Which occupied and virtual blocks of T1 and T2 matter: H₆⁻ as a trigonal prism with edges of 1.15 Å

H₆⁻, as a trigonal prism (4, 5, 6 above 1, 2, 3) with edges of 1.15 Å. We keep all 7 electrons, in 6 localized ROHF/cc-pVDZ orbitals of the doublet. Filled in the mean field: 1 = s(H2) + s(H3) + s(H5) + s(H6), 2 = s(H1), 3 = s(H4). Half filled: 4 = s(H2) − s(H3) + s(H5) − s(H6). Empty: 5 = s(H2) − s(H3) − s(H5) + s(H6), 6 = σ*(H1–H4).

H = Σ h_pq E_pq + ½ Σ (pq|rs)(E_pq E_rs − δ_qr E_ps), where E_pq = a_p†a_q + b_p†b_q, and a and b annihilate up and down electrons. Our bounds are for this finite model, defined by these rounded integrals, with h_pq = h_qp, (pq|rs) = (qp|rs) = (rs|pq) and all others zero. Repulsion integrals under 10 were replaced by their mean field. All energies are in millihartree.
h11 = −2613, h22 = −2329, h33 = −2329, h44 = −2144, h55 = −1854, h66 = −1854, h12 = −249, h13 = −249, h23 = −36, h26 = −12, h36 = 12
(11|11) = 482, (11|22) = 369, (11|33) = 369, (11|44) = 415, (11|55) = 464, (11|66) = 381, (22|22) = 465, (22|33) = 363, (22|44) = 339, (22|55) = 371, (22|66) = 442, (33|33) = 465, (33|44) = 339, (33|55) = 371, (33|66) = 442, (44|44) = 396, (44|55) = 422, (44|66) = 349, (55|55) = 490, (55|66) = 384, (66|66) = 499
(12|12) = 48, (13|13) = 48, (14|14) = 99, (15|15) = 68, (16|16) = 37, (23|23) = 42, (24|24) = 22, (25|25) = 43, (26|26) = 93, (34|34) = 22, (35|35) = 43, (36|36) = 93, (45|45) = 98, (46|46) = 18, (56|56) = 46
(11|12) = 18, (11|13) = 18, (11|23) = −35, (11|26) = −38, (11|36) = 38, (22|12) = 46, (22|23) = 28, (22|26) = 79, (22|36) = 19, (22|45) = 30, (33|13) = 46, (33|23) = 28, (33|26) = −19, (33|36) = −79, (33|45) = −30, (44|12) = 16, (44|13) = 16, (44|23) = −22, (44|26) = −26, (44|36) = 26, (55|12) = 20, (55|13) = 20, (55|23) = −40, (55|26) = −40, (55|36) = 40, (66|12) = 24, (66|13) = 24, (66|23) = 38, (66|26) = 45, (66|36) = −45
(12|13) = −34, (12|16) = −35, (12|26) = 20, (12|36) = 13, (12|45) = 58, (13|16) = 35, (13|26) = −13, (13|36) = −20, (13|45) = −58, (14|25) = 58, (14|35) = −58, (14|56) = −61, (15|24) = 33, (15|34) = −33, (15|46) = −33, (16|45) = −54, (23|26) = 33, (23|36) = −33, (24|34) = −12, (24|46) = −15, (25|35) = −39, (25|56) = −41, (26|36) = 18, (26|45) = 22, (34|46) = 15, (35|56) = 41, (36|45) = 22

We want the energy E of the lowest doublet to within 10, using only some blocks of the three-index conditions. A block takes each factor from one class of the mean field's orbitals: occupied (o), {1,2,3}; singly occupied (s), {4}; virtual (v), {5,6}. The variational 2-RDM (two-electron reduced density matrix) lower bound, or bootstrap, is a semidefinite program. Its unknowns are the one- and two-body moments (expectation values), and it minimizes ⟨H⟩ under conditions that the true state meets. The moments that it finds, the minimizer, need not be those of any state. They can be taken real, and averaged over spin rotations and the changes of orbitals' signs that leave H unchanged. For an open shell, averaging over rotations makes the program smaller but the bound weaker. We start with the sum rules ⟨N⟩ = 7, ⟨E_pq N⟩ = 7⟨E_pq⟩ and ⟨S²⟩ = ¾, and with ⟨O†O⟩ ≥ 0 for every O that removes two electrons (the P condition), adds two (Q) or moves one (G). At each step we try further conditions, shortlist them, and from that list keep the cheapest that meets the target, or else the cheapest that gains at least half as much as the best. A new block can be a matrix of its own, or share one with other blocks, which adds the entries between them. If it joins the last matrix that we kept, we count only the rise in cost.

For orbital 1, say, α1 = a1†a1, β1 = b1†b1, α1′ = 1 − α1, n1 = E11, m1 = 2 − n1, q1 = n1 − 1, S1 is its spin, and z1, s1 and d1 project on zero, single and double occupation. A configuration lists the number of electrons in each orbital. The upper bound comes from a truncated configuration-interaction (CI) trial state, here CI in the configurations 222100, 121210, 112210, 220102, 202102, 122011, 022120, 211120, 221101, 212101, 220120 and 202120, at −9140.23. Its main configurations, with their weights rounded down, are 222100 96.7%, 121210 0.60%, 112210 0.60%, 220102 0.43%, 202102 0.43%, 122011 0.28%. We build several such states with the help of full CI, which is affordable here, and pick one with a small error. Full CI also guides the search, by showing how much is left to gain. Numbers are computed in floating point unless they are called proved. Proved bounds are rounded outwards. Unproved energies and gains can be off by 1 in their last digit, as we round them so that they add up. Working uses the printed numbers, an expectation value given without working uses the unrounded moments, and a 0 may be a small number rounded.

Step 1. P, Q and G give −9175.76, which leaves a gap of 35.53. We show a few of the moments, rounded, in units of 10⁻³. We mostly pick ones that differ a lot from the trial state's, or that a test below depends on.
moment | meaning | trial state | minimizer
d5 | orbital 5 doubly occupied | 6 | 26
q4 | excess electrons in orbital 4 | 9 | 320
s4 | orbital 4 singly occupied | 985 | 671
n5n6 | electrons in orbital 5 times electrons in σ*(H1–H4) | 3 | 75
S1·S5 | spin correlation of orbital 1 and orbital 5 | 3 | 7
E21 | an electron from orbital 1 to s(H1) | 0 | 112
E31 | an electron from orbital 1 to s(H4) | 0 | 112
Against the trial state, the minimizer changes the terms of H that move no electrons by +97.7. Among the others, it saves most on moving an electron from orbital 1 to s(H1) (−33.8), then an electron from orbital 1 to s(H4) (−33.8), then two electrons from orbitals 1 and 4 to orbital 5 and σ*(H1–H4) (−12.7).

To find the numbered tests, we scan thousands of simple three-index inequalities at the minimizer, and pick a few that it breaks, favouring short ones with a large estimated gain.

Erdahl's T2 condition is ⟨O†O + OO†⟩ ≥ 0 for any sum O of products of a creator followed by two annihilators. The three-body terms cancel.
(1) This tests the amplitude for moving two electrons from orbitals 1 and 5 to orbital 4 and σ*(H1–H4) with the T2 operators u = b5†b4a5, v = b6†b1a5 and w = b6†a1b5, writing (u,v) for ⟨u†v + vu†⟩.
(u,u) = ⟨β4α5β5′ + β4′α5′β5⟩ = ⟨½ n5 − d5 − ⅔ S4·S5⟩ = ½(54) − 26 − ⅔(−3) = 3
(v,v) = ⟨β1α5β6′ + β1′α5′β6⟩ = ⟨½ n5 − ¼ m1n5 + ¼ m1n6 − ¼ n5n6 − ⅓ S1·S5 − ⅓ S1·S6 + ⅓ S5·S6⟩ = ½(54) − ¼(53) + ¼(39) − ¼(75) − ⅓(7) − ⅓(−1) + ⅓(0) = 2.75
(w,w) = ⟨α1β5β6′ + α1′β5′β6⟩ = ⟨½ n5 − ¼ m1n5 + ¼ m1n6 − ¼ n5n6 − ⅓ S1·S5 + ⅓ S1·S6 − ⅓ S5·S6⟩ = ½(54) − ¼(53) + ¼(39) − ¼(75) − ⅓(7) + ⅓(−1) − ⅓(0) ≈ 2.1
(u,v) = ⟨−b4†b6†b5b1⟩ = ⟨−⅙ E41E65 + ⅙ E61E45⟩ = −⅙(32) + ⅙(−24) ≈ −9.3
(u,w) = 0
(v,w) = ⟨−a1†b5†b1a5⟩ = ⟨⅔ S1·S5⟩ = ⅔(7) ≈ 4.7
For O = 2u + 2v − w, (O,O) = 4(3) + 4(2.75) + 2.1 + 8(−9.3) − 4(0) − 4(4.7) ≈ −68, which is impossible. The trial state gives 52.

(2) This tests the spins and occupations of orbitals 1 and 5 with the T2 operators u = E51a5 and v = n5a1.
(u,u) = ⟨n5 − d5 − 2 S1·S5⟩ = 54 − 26 − 2(7) = 14
(v,v) = ⟨n5 + 2 d5⟩ = 54 + 2(26) = 106
(u,v) = ⟨−½ n5 − d5⟩ = −½(54) − 26 = −53
For O = 2u + v, (O,O) = 4(14) + 106 + 4(−53) = −50, which is impossible. The trial state gives 16.9.

T1 is like T2, but for products of three annihilators.
A condition's cost is its number of Lagrange multipliers: one for an equation or inequality, and r(r + 1)/2 for each spin block with r rows, which makes 2034 for P, Q and G. Its least eigenvalue is that of its matrix at the current minimizer, in the moments' units, with a row for each distinct product of operators. Its gain is the rise in the bound when we add it and solve again.
condition | cost | least eigenvalue | gain
T1 on ooo | 37 | 651 | 0.00
T1 on oos | 51 | 340 | 0.00
T1 on oov | 192 | −17 | 4.97
T1 on oss | 6 | 175 | 0.00
T1 on osv | 99 | −8.3 | 1.29
T1 on ovv | 84 | 6.1 | 0.00
T1 on ssv | 3 | −7.1 | 0.31
T1 on svv | 11 | 325 | 0.00
T1 on vvv | 3 | 981 | 0.00
T2 on o†oo | 423 | −4.4 | 0.20
T2 on o†os | 216 | −2.5 | 0.13
T2 on o†ov | 837 | −3.3 | 0.16
T2 on o†ss | 6 | 7.0 | 0.00
T2 on o†sv | 99 | 307 | 0.00
T2 on o†vv | 84 | 817 | 0.00
T2 on s†oo | 51 | 312 | 0.00
T2 on s†os | 27 | 324 | 0.00
T2 on s†ov | 99 | 2.3 | 0.00
T2 on s†ss | 1 | 660 | 0.00
T2 on s†sv | 13 | 332 | 0.00
T2 on s†vv | 11 | 646 | 0.00
T2 on v†oo | 192 | 651 | 0.00
T2 on v†os | 99 | 491 | 0.00
T2 on v†ov | 378 | −14 | 3.82
T2 on v†ss | 3 | 314 | 0.00
T2 on v†sv | 46 | −7.4 | 0.59
T2 on v†vv | 39 | 0.98 | 0.00
We keep T1 on oov, and the gap falls to 30.56.

Step 2. The unit is now 10⁻⁴.
moment | meaning | trial state | minimizer
d5 | orbital 5 doubly occupied | 60 | 248
q4 | excess electrons in orbital 4 | 93 | 3108
s4 | orbital 4 singly occupied | 9850 | 6781
E21 | an electron from orbital 1 to s(H1) | 0 | 1103
E41E65 | electrons from orbital 1 to orbital 4 and from orbital 5 to σ*(H1–H4) | 0 | 272

(3) This tests the amplitude for moving two electrons from orbitals 1 and 5 to orbital 4 and σ*(H1–H4) with the T2 operators u = b6†b1a5, v = b5†b4a5 and w = b6†b4a6.
(u,u) = ⟨β1α5β6′ + β1′α5′β6⟩ = ⟨½ n5 − ¼ m1n5 + ¼ m1n6 − ¼ n5n6 − ⅓ S1·S5 − ⅓ S1·S6 + ⅓ S5·S6⟩ = ½(523) − ¼(523) + ¼(316) − ¼(721) − ⅓(27) − ⅓(−6) + ⅓(−15) = 17.5
(v,v) = ⟨β4α5β5′ + β4′α5′β5⟩ = ⟨½ n5 − d5 − ⅔ S4·S5⟩ = ½(523) − 248 − ⅔(−27) = 31.5
(w,w) = ⟨β4α6β6′ + β4′α6′β6⟩ = ⟨½ n6 − d6 − ⅔ S4·S6⟩ = ½(541) − 227 − ⅔(57) = 5.5
(u,v) = ⟨−b4†b6†b5b1⟩ = ⟨−⅙ E41E65 + ⅙ E61E45⟩ = −⅙(272) + ⅙(−190) = −77
(u,w) = ⟨a6†b4†b1a5⟩ = ⟨⅓ E41E65 + ⅙ E61E45⟩ = ⅓(272) + ⅙(−190) = 59
(v,w) = ⟨−a5†b6†b5a6⟩ = ⟨⅔ S5·S6⟩ = ⅔(−15) = −10
For O = 3u + 2v − 2w, (O,O) = 9(17.5) + 4(31.5) + 4(5.5) + 12(−77) − 12(59) − 8(−10) = −1246.5, which is impossible. The trial state gives 1074.

(4) This tests the amplitude for moving two electrons from orbital 1 and σ*(H1–H4) to orbitals 4 and 5 with the T2 operators u = E51a5, v = E64a5 and w = n5a1.
(u,u) = ⟨n5 − d5 − 2 S1·S5⟩ = 523 − 248 − 2(27) = 221
(v,v) = ⟨½ n5 + ½ n6 + ½ q4n5 − ½ q4n6 − ½ n5n6 − 2 S4·S6⟩ = ½(523) + ½(541) + ½(−133) − ½(86) − ½(721) − 2(57) = −52, which is already impossible
(w,w) = ⟨n5 + 2 d5⟩ = 523 + 2(248) = 1019
(u,v) = ⟨E51E46⟩ = −87
(u,w) = ⟨−½ n5 − d5⟩ = −½(523) − 248 = −509.5
(v,w) = ⟨−½ E51E46⟩ = −½(−87) = 43.5
For O = 4u + 3v + 2w, (O,O) = 16(221) + 9(−52) + 4(1019) + 24(−87) + 16(−509.5) + 12(43.5) = −2574, which is impossible. The trial state gives 3223.

From here on we list a block on its own only if its least eigenvalue is negative, and among the six lowest for single blocks. We try only a few shared matrices: up to five that add a block to the last matrix that we kept and, from step 3, up to two that pair new blocks of the other type, T1 or T2. Where there are more to choose from, we compare their least eigenvalues, and favour low ones. We solve with 31 conditions, and list 10.
condition | cost | least eigenvalue | gain
T1 on osv | 99 | −27 | 0.18
T1 on ssv | 3 | −11 | 0.00
T2 on o†oo | 423 | −5.6 | 0.00
T2 on v†ov | 378 | −56 | 0.88
T2 on v†sv | 46 | −54 | 0.25
T1 on oov and osv in one matrix | 351 | −78 | 3.25
T1 on oov and ovv in one matrix | 318 | −64 | 0.84
T1 on oov and ssv in one matrix | 39 | −65 | 0.53
T1 on oov and svv in one matrix | 89 | −64 | 0.74
T1 on oov and vvv in one matrix | 39 | −59 | 0.79
We keep T1 on oov and osv in one matrix, and the gap falls to 27.31.

Step 3. The unit is now 10⁻³.
moment | meaning | trial state | minimizer
d5 | orbital 5 doubly occupied | 6 | 24
q4 | excess electrons in orbital 4 | 9 | 291
s4 | orbital 4 singly occupied | 985 | 699
E21 | an electron from orbital 1 to s(H1) | 0 | 106
E51E64 | electrons from orbital 1 to orbital 5 and from orbital 4 to σ*(H1–H4) | 7 | 66

(5) This tests the amplitude for moving two electrons from orbitals 1 and 4 to orbital 5 and σ*(H1–H4) with the T2 operators u = E51a5, v = n5a1 and w = E46a5.
(u,u) = ⟨n5 − d5 − 2 S1·S5⟩ = 55 − 24 − 2(4) = 23
(v,v) = ⟨n5 + 2 d5⟩ = 55 + 2(24) = 103
(w,w) = ⟨1 + q4 − ½ n5 − ½ n6 − ½ q4n5 − ½ q4n6 + ½ n5n6 − 2 S4·S6⟩ = 1000 + 291 − ½(55) − ½(50) − ½(−20) − ½(6) + ½(63) − 2(3) = 1271
(u,v) = ⟨−½ n5 − d5⟩ = −½(55) − 24 = −51.5
(u,w) = ⟨E51E64⟩ = 66
(v,w) = ⟨−½ E51E64⟩ = −½(66) = −33
For O = 20u + 10v − w, (O,O) = 400(23) + 100(103) + 1271 + 400(−51.5) − 40(66) − 20(−33) = −1809, which is impossible. The trial state gives 2475.

(6) This tests the amplitude for moving two electrons from s(H1) and s(H4) to orbital 4 with the T1 operators u = a4b4a5, v = a2b3a5 and w = b2a3a5.
(u,u) = ⟨α4β4α5 + α4′β4′α5′⟩ = ⟨½ − ½ q4 − ½ s4 + ½ q4n5⟩ = 500 − ½(291) − ½(699) + ½(−20) = −5, which is already impossible
(v,v) = ⟨α2β3α5 + α2′β3′α5′⟩ = ⟨½ n5 + ¼ m2m3 − ¼ m2n5 − ¼ m3n5 − ⅓ S2·S3 + ⅓ S2·S5 − ⅓ S3·S5⟩ = ½(55) + ¼(33) − ¼(50) − ¼(50) − ⅓(−2) + ⅓(−2) − ⅓(−2) ≈ 11.4
(w,w) = ⟨β2α3α5 + β2′α3′α5′⟩ = ⟨½ n5 + ¼ m2m3 − ¼ m2n5 − ¼ m3n5 − ⅓ S2·S3 − ⅓ S2·S5 + ⅓ S3·S5⟩ = ½(55) + ¼(33) − ¼(50) − ¼(50) − ⅓(−2) − ⅓(−2) + ⅓(−2) ≈ 11.4
(u,v) = ⟨a4†b4†b3a2⟩ = ⟨½ E42E43⟩ = ½(−10) = −5
(u,w) = ⟨−a4†b4†b2a3⟩ = ⟨−½ E42E43⟩ = −½(−10) = 5
(v,w) = ⟨−a2†b3†b2a3⟩ = ⟨⅔ S2·S3⟩ = ⅔(−2) ≈ −1.3
For O = 3u + v − w, (O,O) = 9(−5) + 11.4 + 11.4 + 6(−5) − 6(5) − 2(−1.3) ≈ −80, which is impossible. The trial state gives 85.

We solve with 32 conditions, and list 13.
condition | cost | least eigenvalue | gain
T1 on ssv | 3 | −4.8 | 0.17
T2 on o†oo | 423 | −2.7 | 0.09
T2 on o†os | 216 | −0.53 | 0.00
T2 on o†ov | 837 | −1.4 | 0.03
T2 on v†ov | 378 | −3.6 | 0.66
T2 on v†sv | 46 | −1.4 | 0.03
T1 on oov, osv and oos in one matrix | 357 | −5.3 | 0.76
T1 on oov, osv and ovv in one matrix | 480 | −5.7 | 1.03
T1 on oov, osv and ssv in one matrix | 63 | −9.7 | 1.20
T1 on oov, osv and svv in one matrix | 143 | −6.1 | 0.91
T1 on oov, osv and vvv in one matrix | 63 | −8.7 | 2.01
T2 on v†os and v†sv in one matrix | 265 | −6.7 | 0.34
T2 on o†vv and v†ov in one matrix | 786 | −6.4 | 1.35
We keep T1 on oov, osv and vvv in one matrix, and the gap falls to 25.30.

Step 4. The unit is now 10⁻⁴.
moment | meaning | trial state | minimizer
d5 | orbital 5 doubly occupied | 60 | 223
q4 | excess electrons in orbital 4 | 93 | 2897
s4 | orbital 4 singly occupied | 9850 | 7023
S1·S5 | spin correlation of orbital 1 and orbital 5 | 35 | 44
E21 | an electron from orbital 1 to s(H1) | 0 | 1055
Against the trial state, the minimizer changes the terms of H that move no electrons by +89.6. Among the others, it saves most on moving an electron from orbital 1 to s(H1) (−31.9), then an electron from orbital 1 to s(H4) (−31.9), then a pair from orbital 4 to orbital 5 (−11.8).

(7) This tests the spins and occupations of orbitals 1 and 5 with the T2 operators u = E51a5, v = n5a1 and w = E64a5.
(u,u) = ⟨n5 − d5 − 2 S1·S5⟩ = 532 − 223 − 2(44) = 221
(v,v) = ⟨n5 + 2 d5⟩ = 532 + 2(223) = 978
(w,w) = ⟨½ n5 + ½ n6 + ½ q4n5 − ½ q4n6 − ½ n5n6 − 2 S4·S6⟩ = ½(532) + ½(501) + ½(−129) − ½(146) − ½(482) − 2(28) = 82
(u,v) = ⟨−½ n5 − d5⟩ = −½(532) − 223 = −489
(u,w) = ⟨E51E46⟩ = −30
(v,w) = ⟨−½ E51E46⟩ = −½(−30) = 15
For O = 4u + 2v + w, (O,O) = 16(221) + 4(978) + 82 + 16(−489) + 8(−30) + 4(15) = −474, which is impossible. The trial state gives 901.

We solve with 31 conditions, and list 13.
condition | cost | least eigenvalue | gain
T1 on ssv | 3 | −25 | 0.05
T2 on o†oo | 423 | −18 | 0.12
T2 on o†os | 216 | −3.3 | 0.01
T2 on o†ov | 837 | −12 | 0.08
T2 on v†ov | 378 | −33 | 0.46
T2 on v†sv | 46 | −1.6 | 0.00
T1 on oov, osv, vvv and ooo in one matrix | 305 | −25 | 0.65
T1 on oov, osv, vvv and oos in one matrix | 375 | −32 | 0.47
T1 on oov, osv, vvv and ovv in one matrix | 504 | −53 | 0.86
T1 on oov, osv, vvv and ssv in one matrix | 67 | −79 | 0.98
T1 on oov, osv, vvv and svv in one matrix | 151 | −36 | 0.41
T2 on v†ov and v†sv in one matrix | 664 | −54 | 0.89
T2 on s†vv and v†ov in one matrix | 497 | −48 | 1.12
We keep T1 on oov, osv, vvv and ssv in one matrix, and the gap falls to 24.32.

Step 5. The unit is now 10⁻³.
moment | meaning | trial state | minimizer
q4 | excess electrons in orbital 4 | 9 | 247
s4 | orbital 4 singly occupied | 985 | 742
m2n6 | holes in s(H1) times electrons in σ*(H1–H4) | 19 | 61
m3n6 | holes in s(H4) times electrons in σ*(H1–H4) | 19 | 61
E21 | an electron from orbital 1 to s(H1) | 0 | 90

(8) This tests the amplitude for moving an electron from s(H4) to σ*(H1–H4) with the T1 operators u = a2a3b6, v = a2a6b6 and w = a3a6b6.
(u,u) = ⟨α2α3β6 + α2′α3′β6′⟩ = ⟨½ n6 + ¼ m2m3 − ¼ m2n6 − ¼ m3n6 + ⅓ S2·S3 − ⅓ S2·S6 − ⅓ S3·S6⟩ = ½(48) + ¼(33) − ¼(61) − ¼(61) + ⅓(−5) − ⅓(0) − ⅓(0) ≈ 0.1
(v,v) = ⟨α2α6β6 + α2′α6′β6′⟩ = ⟨½ m2 + d6 − ½ m2n6⟩ = ½(119) + 20 − ½(61) = 49
(w,w) = ⟨α3α6β6 + α3′α6′β6′⟩ = ⟨½ m3 + d6 − ½ m3n6⟩ = ½(119) + 20 − ½(61) = 49
(u,v) = ⟨−a6†a3α2′ + a6†a3β6⟩ = ⟨½ E63n6 − ⅙ E63m2 − ⅙ E62E23⟩ = ½(4) − ⅙(−16) − ⅙(−20) = 8
(u,w) = ⟨a6†a2α3′ − a6†a2β6⟩ = ⟨−½ E62n6 + ⅙ E62m3 + ⅙ E63E32⟩ = −½(−4) + ⅙(16) + ⅙(20) = 8
(v,w) = ⟨−a3†a2 + a3†a2α6 + a3†a2β6⟩ = ⟨−½ E32 + ½ E32n6⟩ = −½(−69) + ½(−1) = 34
For O = 11u − v − w, (O,O) = 121(0.1) + 49 + 49 − 22(8) − 22(8) + 2(34) ≈ −174, which is impossible. The trial state gives 273.

We solve with 30 conditions, and list 10.
condition | cost | least eigenvalue | gain
T2 on o†oo | 423 | −0.95 | 0.03
T2 on o†ov | 837 | −1.3 | 0.10
T2 on v†ov | 378 | −3.3 | 0.23
T1 on oov, osv, vvv, ssv and ooo in one matrix | 321 | −2.9 | 0.67
T1 on oov, osv, vvv, ssv and oos in one matrix | 393 | −5.3 | 1.64
T1 on oov, osv, vvv, ssv and oss in one matrix | 108 | −0.26 | 0.03
T1 on oov, osv, vvv, ssv and ovv in one matrix | 528 | −5.3 | 1.04
T1 on oov, osv, vvv, ssv and svv in one matrix | 159 | −4.0 | 0.40
T2 on o†vv and v†ov in one matrix | 786 | −4.9 | 0.52
T2 on v†os and v†sv in one matrix | 265 | −4.2 | 0.15
We keep T1 on oov, osv, vvv, ssv and oos in one matrix, and the gap falls to 22.68.

Step 6.
moment | meaning | trial state | minimizer
q4 | excess electrons in orbital 4 | 9 | 233
s4 | orbital 4 singly occupied | 985 | 754
m2n6 | holes in s(H1) times electrons in σ*(H1–H4) | 19 | 61
m3n6 | holes in s(H4) times electrons in σ*(H1–H4) | 19 | 61
E21 | an electron from orbital 1 to s(H1) | 0 | 84

(9) This tests the amplitude for moving a pair from s(H1) to s(H4) with the T1 operators u = a2b2a6, v = a3b3a6 and w = a3a6b6.
(u,u) = ⟨α2β2α6 + α2′β2′α6′⟩ = ⟨½ n6 + z2 − ½ m2n6⟩ = ½(47) + 14 − ½(61) = 7
(v,v) = ⟨α3β3α6 + α3′β3′α6′⟩ = ⟨½ n6 + z3 − ½ m3n6⟩ = ½(47) + 14 − ½(61) = 7
(w,w) = ⟨α3α6β6 + α3′α6′β6′⟩ = ⟨½ m3 + d6 − ½ m3n6⟩ = ½(114) + 19 − ½(61) = 45.5
(u,v) = ⟨a3†b3†b2a2⟩ = ⟨½ E32²⟩ = ½(14) = 7
(u,w) = ⟨−a3†b6†b2a2⟩ = ⟨−½ E32E62⟩ = −½(−14) = 7
(v,w) = ⟨b6†b3α3′ − b6†b3α6⟩ = ⟨−½ E63n6 + ½ E63m3⟩ = −½(2) + ½(−15) = −8.5
For O = 3u − 3v − w, (O,O) = 9(7) + 9(7) + 45.5 − 18(7) − 6(7) + 6(−8.5) = −47.5, which is impossible. The trial state gives 52.

We solve with 28 conditions, and list 9.
condition | cost | least eigenvalue | gain
T2 on o†oo | 423 | −0.49 | 0.01
T2 on o†ov | 837 | −1.6 | 0.07
T2 on v†ov | 378 | −2.7 | 0.20
T1 on oov, osv, vvv, ssv, oos and ooo in one matrix | 396 | −2.3 | 0.54
T1 on oov, osv, vvv, ssv, oos and oss in one matrix | 135 | −0.17 | 0.03
T1 on oov, osv, vvv, ssv, oos and ovv in one matrix | 645 | −11 | 2.54
T1 on oov, osv, vvv, ssv, oos and svv in one matrix | 198 | −3.4 | 0.40
T2 on o†oo and o†ov in one matrix | 2394 | −5.0 | 0.60
T2 on o†vv and v†ov in one matrix | 786 | −4.9 | 0.42
We keep T1 on oov, osv, vvv, ssv, oos and ovv in one matrix, and the gap falls to 20.14.

Step 7.
moment | meaning | trial state | minimizer
m2 | holes in s(H1) | 20 | 130
q4 | excess electrons in orbital 4 | 9 | 278
s4 | orbital 4 singly occupied | 985 | 707
E21 | an electron from orbital 1 to s(H1) | 0 | 94
E31 | an electron from orbital 1 to s(H4) | 0 | 94
Against the trial state, the minimizer changes the terms of H that move no electrons by +80.0. Among the others, it saves most on moving an electron from orbital 1 to s(H1) (−28.5), then an electron from orbital 1 to s(H4) (−28.5), then a pair from orbital 4 to orbital 5 (−9.3).

We solve with 26 conditions, and list 6.
condition | cost | least eigenvalue | gain
T2 on v†ov | 378 | −1.3 | 0.08
T1 on oov, osv, vvv, ssv, oos, ovv and ooo in one matrix | 495 | −4.0 | 1.47
T1 on oov, osv, vvv, ssv, oos, ovv and oss in one matrix | 171 | −1.8 | 0.31
T1 on oov, osv, vvv, ssv, oos, ovv and svv in one matrix | 249 | −3.5 | 0.81
T2 on o†sv and v†ov in one matrix | 837 | −3.4 | 0.35
T2 on o†vv and v†ov in one matrix | 786 | −3.0 | 0.27
We keep T1 on oov, osv, vvv, ssv, oos, ovv and svv in one matrix, and the gap falls to 19.33.

We stop here, at our limit of seven steps.

T2′ extends T2 by letting each of its two squares add its own single annihilators, on any of the same orbitals, to O.
These seven additions cost 1960, and fall short of the target. For comparison, P, Q and G would leave 17.28 with all of T1 at a cost of 2695, or 6.50 with all of T2′ at a cost of 30201.

For the member of the multiplet with Sz = S, which S₊ annihilates, instead of the average over rotations, P, Q and G alone would cost 5772 and leave an energy gap of 18.78.

For the conditions that we kept, the Lagrange multipliers write H as a constant plus terms with nonnegative expectation values (a sum-of-squares certificate, too long to print). Rounding them and the trial state, checking in exact arithmetic and rounding the result outwards proves −9159.56 ≤ E ≤ −9140.22.
Evaluating the certificate in the trial state shows where the remaining gap is, rounded so as to add up: 1.72 in P, 3.25 in Q, 5.95 in G and 8.41 in T1 on oov, osv, vvv, ssv, oos, ovv and svv in one matrix. Full CI gives −9145.96, so 5.73 of the gap is the trial state's own error.